Proving Temple's hypothesis for ¹Σ⁺, ³Σ⁺ and ³Π in Be₂H⁷⁺ (line, R = 0.8 bohr)

Two electrons move in the continuum around fixed nuclei: Be(1), Be(2) and H lie on a line in that order, with spacing R, where R = 0.8. In atomic units Ĥ = h₁ + h₂ + 1/r₁₂, with h = −∇²/2 − 4/r_Be(1) − 4/r_Be(2) − 1/r_H. Energies omit the nuclear repulsion, 4/0.8 + 16/0.8 + 4/1.6 = 27.5. The point group is C∞v, of whose rotations about the z axis only multiples of 45° are used to sort the states. In each of the sectors ¹Σ⁺ (totally symmetric), ³Σ⁺ and ³Π (transforming like x), the levels are E₀ ≤ E₁ ≤ …, with each multiplet counted once. How much repulsion must a bound on E₁ keep for Temple's inequality to bound E₀?

Bounds are rounded outwards (lower ones and ρ down, upper ones up). Gaps and widths come from the printed numbers, and the gaps are rounded up.

For a normalized ψ of K symmetrized correlated Gaussians, λ = ⟨Ĥ⟩ is an upper bound and r = (Ĥ − λ)ψ is the residual. If λ < ρ ≤ E₁, then (Ĥ − E₀)(Ĥ − ρ) ≥ 0, which gives Temple's E₀ ≥ λ − ‖r‖²/(ρ − λ). Even with half its kinetic energy, h is certified to stay above −24. So with T the electrons' kinetic energy and any s > 0, Ĥ + c ≥ (T + s)/2 for c = 48 + s/2. Dividing the product by Ĥ + c discounts the residual's short wavelengths, and gives the weighted bound E₀ ≥ λ − μ(ρ + c)/(ρ − λ) for a certified μ ≥ 2⟨r|(T + s)⁻¹|r⟩. Both norms are rounded up far enough to cover the rounding of λ.

The states of h below −2.03 are counted by the eigenvalues above 1 of its Birman–Schwinger kernel. Expanding that in 1950 Sturmians, with a bound on the rest, shows that eigenvalue number 30 is at most 0.972, so there are only 29: 9×σ + 6×π + 3×δ + φ. Gaussian orbitals |i⟩ approximate those, and 3×σ + 2×π more, marked °, allow for correlation. Bounds on their residuals prove h ≥ Σ eᵢ|i⟩⟨i| − 2.03(1 − P), where P projects on all 36. These are the main ones used below, with their radius about the centre of charge, their mean inverse distance from each kind of centre (which shows where they sit) and their e:

orbital | √⟨r²⟩ | ⟨1/r_Be(1)⟩ | ⟨1/r_Be(2)⟩ | ⟨1/r_H⟩ | e
1σ | 0.507 | 2.40 | 3.00 | 0.96 | −15.062
2σ | 0.630 | 3.06 | 2.52 | 0.94 | −12.193
1π | 0.903 | 1.24 | 1.34 | 0.80 | −6.840
3σ | 1.18 | 0.87 | 1.38 | 1.67 | −6.174
4σ | 1.2 | 1.24 | 1.05 | 0.89 | −5.268
5σ | 1.4 | 1.15 | 1.01 | 0.60 | −4.685
2π | 1.3 | 0.98 | 0.96 | 0.83 | −4.474
3π | 1.9 | 0.67 | 0.72 | 0.55 | −3.489
6σ | 2.2 | 0.53 | 0.71 | 0.72 | −3.143
4π | 2.0 | 0.60 | 0.59 | 0.64 | −2.647
5π | 2.5 | 0.55 | 0.54 | 0.47 | −2.494
10σ° | 1.5 | 1.13 | 2.09 | 1.04 | −1.603
11σ° | 1.2 | 2.74 | 2.75 | 0.87 | −1.051
7π° | 1.5 | 1.73 | 1.36 | 0.74 | −0.717
12σ° | 1.5 | 2.65 | 1.60 | 0.80 | −0.661

Without repulsion a configuration has its bare energy, the sum of its e. A state with an electron outside P is only known to lie above −15.062 − 2.03 = −17.092, a ceiling on every bound from these orbitals. Bazley's projection restores part of the repulsion: by Cauchy–Schwarz, 1/r₁₂ is at least the operator that is (Q r₁₂ Q)⁻¹ on a set Q of configurations and 0 elsewhere, so that replacement lowers every level. A bound is set either by an eigenvalue of the matrix inside Q or by something left outside. Q starts from the lowest two configurations. Each later step adds the lowest one outside if that holds the bound down, and otherwise the one that gains most at that step. The first few give a certificate: with their bare energies D on a diagonal and a rounded matrix M ≥ Q r₁₂ Q, completing squares in D + M⁻¹ − x leaves as many negative ones as there are eigenvalues below x. That is done with the exact M⁻¹ and shown rounded, without terms under 0.0005, and rounding M and x can leave it a little below the table's row for the same configurations. The conclusions use each table's last row, and not these short certificates. Each table also shows how far below λ the two bounds on E₀ fall with that ρ, rounded up.

¹Σ⁺ has 12·13/2 (σ⊗σ) + 8·9/2 (π⊗π) + 3·4/2 (δ⊗δ) + 1·2/2 (φ⊗φ) = 121 configurations. With K = 256 (43 s), λ = −28.1826870, ‖r‖² = 1.74, s = 10, c = 53 and μ = 9.34×10⁻⁶.

added to Q | its bare energy | ρ set by | ρ | ρ − λ | Temple gap | weighted gap
nothing |  | 1σ 2σ | −27.255 | 0.9276870 | 1.88 | 0.0002593
(1σ)² | −15.062 − 15.062 = −30.124 | 1σ 2σ | −27.255 | 0.9276870 | 1.88 | 0.0002593
1σ 2σ | −15.062 − 12.193 = −27.255 | Q's matrix | −25.343 | 2.8396870 | 0.613 | 0.0000910
1σ 5σ | −15.062 − 4.685 = −19.747 | Q's matrix | −25.305 | 2.8776870 | 0.605 | 0.0000899
2σ 4σ | −12.193 − 5.268 = −17.461 | Q's matrix | −25.275 | 2.9076870 | 0.599 | 0.0000891
2σ 11σ° | −12.193 − 1.051 = −13.244 | Q's matrix | −25.247 | 2.9356870 | 0.593 | 0.0000883
1σ 12σ° | −15.062 − 0.661 = −15.723 | Q's matrix | −25.216 | 2.9666870 | 0.587 | 0.0000875
all 121 |  | Q's matrix | −25.033 | 3.1496870 | 0.553 | 0.0000830

Dropping the repulsion already gives ρ > λ. For the first three, with x = −25.309:

rows of M | rows of M⁻¹, to four decimals | diagonal of D + M⁻¹ − x
0.647  −0.042  0.033 | 1.5545  0.1172  −0.0260 | −3.2605
−0.042  0.528  −0.131 | 0.1172  1.9483  0.1815 | 0.0023
0.033  −0.131  1.385 | −0.0260  0.1815  0.7398 | 6.3018

The quadratic form is about 6.302(v₃ − 0.004v₁ + 0.029v₂)² − 3.261(v₁ − 0.036v₂)² + 0.0013v₂². Outside Q nothing is below (2σ)² at −24.386, so E₁ ≥ −25.309, against the table's −25.305.

³Σ⁺ has 12·11/2 (σ⊗σ) + 8·7/2 (π⊗π) + 3·2/2 (δ⊗δ) = 97 configurations. With K = 256 (43 s), λ = −26.0343223, ‖r‖² = 1.54, s = 10, c = 53 and μ = 6.63×10⁻⁶.

added to Q | its bare energy | ρ set by | ρ | ρ − λ | Temple gap | weighted gap
nothing |  | 1σ 3σ | −21.236 | 4.7983223 | 0.321 | 0.0000439
1σ 2σ | −15.062 − 12.193 = −27.255 | 1σ 3σ | −21.236 | 4.7983223 | 0.321 | 0.0000439
1σ 3σ | −15.062 − 6.174 = −21.236 | Q's matrix | −20.417 | 5.6173223 | 0.275 | 0.0000385
1σ 6σ | −15.062 − 3.143 = −18.205 | Q's matrix | −20.395 | 5.6393223 | 0.274 | 0.0000384
1σ 10σ° | −15.062 − 1.603 = −16.665 | Q's matrix | −20.368 | 5.6663223 | 0.272 | 0.0000382
2σ 3σ | −12.193 − 6.174 = −18.367 | Q's matrix | −20.355 | 5.6793223 | 0.272 | 0.0000382
2σ 5σ | −12.193 − 4.685 = −16.878 | Q's matrix | −20.348 | 5.6863223 | 0.271 | 0.0000381
all 97 |  | Q's matrix | −20.322 | 5.7123223 | 0.270 | 0.0000380

Dropping the repulsion already gives ρ > λ. For the first three, with x = −20.396:

rows of M | rows of M⁻¹, to four decimals | diagonal of D + M⁻¹ − x
0.915  −0.046  −0.015 | 1.0953  0.0444  0.0134 | −5.7637
−0.046  1.223  −0.289 | 0.0444  0.8459  0.1123 | 0.0059
−0.015  −0.289  2.183 | 0.0134  0.1123  0.4730 | 2.6640

The quadratic form is about −5.764(v₁ − 0.008v₂ − 0.002v₃)² + 2.664(v₃ + 0.042v₂)² + 0.0015v₂². Outside Q nothing is below 1σ 4σ at −20.330, so E₁ ≥ −20.396, against the table's −20.395.

³Π has 12·8 (σ⊗π) + 8·3 (π⊗δ) + 3·1 (δ⊗φ) = 123 configurations. With K = 256 (66 s), λ = −20.77140, ‖r‖² = 1.35, s = 10, c = 53 and μ = 6.82×10⁻⁵. This ψ also reaches ³Φ, which Bazley's bound puts above −17.092.

added to Q | its bare energy | ρ set by | ρ | ρ − λ | Temple gap | weighted gap
nothing |  | 1σ 2π | −19.536 | 1.23540 | 1.10 | 0.00185
1σ 1π | −15.062 − 6.840 = −21.902 | 1σ 2π | −19.536 | 1.23540 | 1.10 | 0.00185
1σ 2π | −15.062 − 4.474 = −19.536 | 2σ 1π | −19.033 | 1.73840 | 0.777 | 0.00134
2σ 1π | −12.193 − 6.840 = −19.033 | Q's matrix | −18.768 | 2.00340 | 0.674 | 0.00117
1σ 5π | −15.062 − 2.494 = −17.556 | Q's matrix | −18.747 | 2.02440 | 0.667 | 0.00116
1σ 7π° | −15.062 − 0.717 = −15.779 | Q's matrix | −18.724 | 2.04740 | 0.660 | 0.00115
2σ 4π | −12.193 − 2.647 = −14.840 | Q's matrix | −18.720 | 2.05140 | 0.659 | 0.00114
all 123 |  | Q's matrix | −18.703 | 2.06840 | 0.653 | 0.00114

Dropping the repulsion already gives ρ > λ. For the first three, with x = −18.769:

rows of M | rows of M⁻¹, to four decimals | diagonal of D + M⁻¹ − x
1.008  −0.009  0.019 | 0.9924  0.0054  −0.0179 | −2.1406
−0.009  1.298  −0.110 | 0.0054  0.7775  0.0835 | 0.0105
0.019  −0.110  1.023 | −0.0179  0.0835  0.9868 | 0.7228

The quadratic form is about −2.141(v₁ − 0.003v₂ + 0.008v₃)² + 0.723(v₃ + 0.115v₂)² + 0.0009v₂². Outside Q nothing is below 1σ 3π at −18.551, so E₁ ≥ −18.769, against the table's −18.768.

Below, E₀ is enclosed by λ and the smallest gap. Separate Ritz calculations bound E₁ from above. The width of E₀'s enclosure is given relative to the ionization energy (the ion's ground energy, from a separate trial function, less this level's upper bound: −15.058 + 28.182 = 13.124 for ¹Σ⁺, −15.058 + 26.034 = 10.976 for ³Σ⁺, −15.058 + 20.771 = 5.713 for ³Π).

sector | leading configurations of E₀ → E₁ (uncertified) | E₀ | width | E₁ | E₁ − E₀
¹Σ⁺ | (1σ)² (98%) → 1σ 2σ (98%) | [−28.1827700, −28.1826870] | 0.00063% | [−25.033, −24.773] | [3.149, 3.410]
³Σ⁺ | 1σ 2σ (over 99%) → 1σ 3σ (98%) | [−26.0343603, −26.0343223] | 0.00035% | [−20.322, −20.297] | [5.712, 5.738]
³Π | 1σ 1π (99%) → 1σ 2π (96%) | [−20.77254, −20.77140] | 0.020% | [−18.703, −18.663] | [2.068, 2.110]

The second Ritz value of ψ's Gaussians, −20.245 in ³Σ⁺ and −18.624 in ³Π, is above E₁ and would be a false ρ. The lowest triplet is ³Σ⁺, as the same methods give ³Π ≥ −20.77254, ³Δ ≥ −18.186 and at least −17.092 in every other sector.